Sobolev-type inequalities for a Coulomb-plus-quadratic potential in three dimensions

(a) A particle in three dimensions has H = −∇² + V with V = 4r² − 6/r (ħ²/2m = 1). E₀ is its lowest energy with angular momentum ℓ = 1. Bound E₀ from below by integrals over the classically allowed region.
(b) As in (a), with ℓ = 3.

Bounds are rounded outwards (lower ones down, upper ones up), and integrals are rounded up. Gaps and percentages come from the rounded numbers as printed.

(a) Writing ψ = rYf(r), with Y a spherical harmonic, makes f a radial function in 5 dimensions, with ∇²f = f″ + 4f′/r and weight r⁴.

On the line, a well −v binds with energy at most κ², where κ^(2p − 1) = Cₚ∫vᵖ, C₁ = 1/2, C₂ = 3/16 and C₃ = 5/36 (Keller's sharp form of Sobolev's inequality). In the variable ln r, H ≥ μ says that the well r²(μ − V) binds with κ ≤ 3/2. V increases, so for μ = V(R) it is enough that Cₚ∫r^(2p − 1)(μ − V)ᵖ dr over (0, R) is at most (3/2)^(2p − 1).

With r = Rs, μ − V = a(1 − s²) + b(1/s − 1), where a = 4R² and b = 6/R. Let Iₚ = ∫r^(2p − 1)(μ − V)ᵖ over (0, R).

I₁ = R²(a/4 + b/2) = R⁴ + 3R. At R = 0.8, with each term rounded up, that is at most 0.41 + 2.4 = 2.81, within the allowed 3, so E₀ ≥ 4·0.8² − 6/0.8 = −247/50 = −4.94.

I₂ = R⁴(a²/24 + ab/10 + b²/12) = 2R⁸/3 + 12R⁵/5 + 3R². At R = 1.27, with each term rounded up, that is at most 4.52 + 7.93 + 4.84 = 17.29, within the allowed 18, so E₀ ≥ 4·1.27² − 6/1.27 > 1.72.

I₃ = R⁶(a³/120 + 11a²b/420 + 9ab²/280 + b³/60) = 8R¹²/15 + 88R⁹/35 + 162R⁶/35 + 18R³/5. At R = 1.25, with each term rounded up, that is at most 7.77 + 18.74 + 17.66 + 7.04 = 51.21, within the allowed 2187/40, so E₀ ≥ 4·1.25² − 6/1.25 = 29/20 = 1.45.

Upper bound. The mean energy of any trial state is at least E₀. The state f = e^(−a²r²/2) has ⟨rⁿ⁺²⟩/⟨rⁿ⟩ = (n + 5)/(2a²) and ⟨r⟩ = 8/(3√π·a), and kinetic energy 5a²/2. So ⟨H⟩ = 5a²/2 + 10/a² − 8a/√π, which has a minimum near a = 1.71, and a = 5/3 gives E₀ ≤ 125/18 + 18/5 − 40/(3√π) < 3.03.

A more flexible state does better. Take f = (1 + 10r)φ with φ = e^(−4r), so that f′/φ = 6 − 40r. Averaging over the normalized φ², ⟨rⁿ⁺¹⟩/⟨rⁿ⟩ = (n + 5)/8, so ⟨1/r⟩ = 2, ⟨r⟩ = 5/8, ⟨r²⟩ = 15/32, ⟨r³⟩ = 105/256 and ⟨r⁴⟩ = 105/256. Then
  norm = ⟨100r² + 20r + 1⟩ = 375/8 + 25/2 + 1 = 483/8
  kinetic = ⟨1600r² − 480r + 36⟩ = 750 − 300 + 36 = 486
  potential = ⟨400r⁴ + 80r³ + 4r² − 600r − 120 − 6/r⟩ = 2625/16 + 525/16 + 15/8 − 375 − 120 − 12 = −1233/4
and E₀ ≤ (486 − 1233/4)/(483/8) = 474/161 < 2.95.

So 1.72 ≤ E₀ ≤ 2.95, a gap of 16% of the kinetic energy (7.47). Numerically (uncertified) E₀ ≈ 2.849. On the same scale the lower bounds −4.94, 1.72 and 1.45 miss it by 104%, 15% and 19%, and the upper bounds 3.03 and 2.95 by 2.4% and 1.4%.

(b) Writing ψ = r³Yf(r), with Y a spherical harmonic, makes f a radial function in 9 dimensions, with ∇²f = f″ + 8f′/r and weight r⁸.

In the variable ln r, H ≥ μ says that the well r²(μ − V) binds with κ ≤ 7/2. V increases, so for μ = V(R) it is enough that Cₚ∫r^(2p − 1)(μ − V)ᵖ dr over (0, R) is at most (7/2)^(2p − 1).

With r = Rs, μ − V = a(1 − s²) + b(1/s − 1), where a = 4R² and b = 6/R.

I₁ = R²(a/4 + b/2) = R⁴ + 3R. At R = 1.3, with each term rounded up, that is at most 2.857 + 3.9 = 6.757, within the allowed 7, so E₀ ≥ 4·1.3² − 6/1.3 = 697/325 > 2.144.

I₂ = R⁴(a²/24 + ab/10 + b²/12) = 2R⁸/3 + 12R⁵/5 + 3R². At R = 1.96, with each term rounded up, that is at most 145.2 + 69.5 + 11.6 = 226.3, within the allowed 686/3, so E₀ ≥ 4·1.96² − 6/1.96 > 12.305.

I₃ = R⁶(a³/120 + 11a²b/420 + 9ab²/280 + b³/60) = 8R¹²/15 + 88R⁹/35 + 162R⁶/35 + 18R³/5. At R = 1.995, with each term rounded up, that is at most 2120 + 1259 + 292 + 29 = 3700, within the allowed 151263/40, so E₀ ≥ 4·1.995² − 6/1.995 > 12.912.

Upper bound. The state f = e^(−a²r²/2) has ⟨rⁿ⁺²⟩/⟨rⁿ⟩ = (n + 9)/(2a²) and ⟨r⟩ = 128/(35√π·a), and kinetic energy 9a²/2. So ⟨H⟩ = 9a²/2 + 18/a² − 192a/(35√π), which has a minimum near a = 1.51, and a = 3/2 gives E₀ ≤ 81/8 + 8 − 288/(35√π) < 13.483.

So 12.912 ≤ E₀ ≤ 13.483, a gap of 5.5% of the kinetic energy (10.3). Numerically (uncertified) E₀ ≈ 13.4617. On the same scale the lower bounds 2.144, 12.305 and 12.912 miss it by 110%, 11% and 5.3%, and the upper by 0.21%.